Bound states of a network with four attractive vertices and three leads

The wires are AB, BD, CE, CF, FG, HJ, JK of length 1; AG, BC, CG, DE, DI, GH, HI of length 2. Half-infinite leads start at A, C and J. A continuous ψ has the energy ∫ψ′² + Σαψ(vertex)², with α = −1 at E; α = −1/2 at H, I and K; α = 0 at A, B and C; α = 1 at D, F and G; α = 2 at J. Count the levels λ = −κ² below the continuum, and bound them.

Bounds on λ and κ are rounded outwards (lower ones down, upper ones up), and for the supersolution κ coth κℓ is rounded down and κ/sinh κℓ up. Percentages and factors come from the printed bounds, and are rounded up.

For given vertex values, named after the vertices, the least energy is approached with ψ linear on the wires and nearly constant on the leads:

3A²/2 + 5B²/2 + 3C² + 3D² + E²/2 + 3F² + 7G²/2 + 3H²/2 + I²/2 + 4J² + K²/2 − 2AB − AG − BC − 2BD − 2CE − 2CF − CG − DE − DI − 2FG − GH − HI − 2HJ − 2JK
= (1/2)(K − 2J)² + 2(J − H/2)² + (3/2)(A − 2B/3 − G/3)² + (1/2)(E − 2C − D)² + 3(F − C/3 − G/3)² + (H − G/2 − I/2)² + (1/4)(I − 2D − G)² + (11/6)(B − 3C/11 − 6D/11 − 2G/11)² + (35/66)(C − 12D/5 − 61G/35)² − (21/10)(D + 29G/21)² + (29/6)G².

With one negative square, there is exactly one negative level.

Cutting every wire at its midpoint lowers all levels, and forcing ψ = 0 at a vertex's neighbours raises the lowest. Either way, each attractive vertex is left at the centre of a star, whose κ solves one equation.

vertex | cut star | pinned star
E | κ[tanh(κ/2) + tanh(κ)] = 1, κ ≤ 0.888 | unbound: Σ1/ℓ = 3/2 ≥ 1
H | κ[tanh(κ/2) + 2 tanh(κ)] = 1/2, κ ≤ 0.461 | unbound: Σ1/ℓ = 2 ≥ 1/2
I | κ[2 tanh(κ)] = 1/2, κ ≤ 0.522 | unbound: Σ1/ℓ = 1 ≥ 1/2
K | κ[tanh(κ/2)] = 1/2, κ ≤ 1.044 | unbound: Σ1/ℓ = 1 ≥ 1/2

So λ₁ ≥ −1.09. No pinned star binds, though the network does.

For given vertex values, the least energy plus κ²∫ψ² is a quadratic form. Its matrix Q has the diagonal α + κ×(leads) + Σκ coth κℓ and the off-diagonals −κ/sinh κℓ. At κ = 0.26, (κ coth κℓ, κ/sinh κℓ) is (1.022, 0.989) for ℓ = 1; (0.544, 0.479) for ℓ = 2. Rounded down and applied to (21, 29, 43, 33, 104, 20, 18, 28, 50, 12, 23), Q gives

A: 1.826×21 − 0.989×29 − 0.479×18 = 1.043
B: 2.588×29 − 0.989×(21 + 33) − 0.479×43 = 1.049
C: 3.392×43 − 0.479×(29 + 18) − 0.989×(104 + 20) = 0.707
D: 3.110×33 − 0.989×29 − 0.479×(104 + 50) = 0.183
E: 0.566×104 − 0.989×43 − 0.479×33 = 0.53
F: 3.044×20 − 0.989×(43 + 18) = 0.551
G: 3.654×18 − 0.479×(21 + 43 + 28) − 0.989×20 = 1.924
H: 1.610×28 − 0.479×(18 + 50) − 0.989×12 = 0.64
I: 0.588×50 − 0.479×(33 + 28) = 0.181
J: 4.304×12 − 0.989×(28 + 23) = 1.209
K: 0.522×23 − 0.989×12 = 0.138

Such a positive vector with no negative row (a supersolution) makes Q positive semidefinite, so λ₁ ≥ −0.0676. In general Q has one negative pivot for each level below −κ². Take the pivots from A to K.

At κ = 0.246 they are 1.81, 2.04, 3.25, 2.60, 0.142, 2.03, 1.82, 1.47, 0.089, 1.94, 0.014, and at 0.245 the negative one is K's −0.027, so −0.06052 ≤ λ₁ ≤ −0.06002.

Against that upper bound, κ² of the deepest cut star overstates the binding energy by at most a factor of 19, and the supersolution, with κ set just above the numerical ground state's, overstates it by at most 13%.

With R the inverse of the zero-energy form's matrix, changing one α by −1/Rᵥᵥ makes that form singular, and a level passes through zero.

vertex | α | Rᵥᵥ | the count becomes
A | 0 | 20/29 | 2 for α < −29/20 ≈ −1.45
B | 0 | 6/29 | 2 for α < −29/6 ≈ −4.83
C | 0 | −0.3462 | 0 for α ≥ about 2.89
D | 1 | −4/49 | 0 for α ≥ 53/4
E | −1 | −2.242 | 0 for α ≥ about −0.554
F | 1 | 0.2456 | 2 for α < about −3.07
G | 1 | 6/29 | 2 for α < −23/6 ≈ −3.83
H | −1/2 | 1.554 | 2 for α < about −1.14
I | −1/2 | 2.738 | 2 for α < about −0.865
J | 2 | 0.88846 | 2 for α < about 0.874
K | −1/2 | 5.554 | 2 for α < about −0.680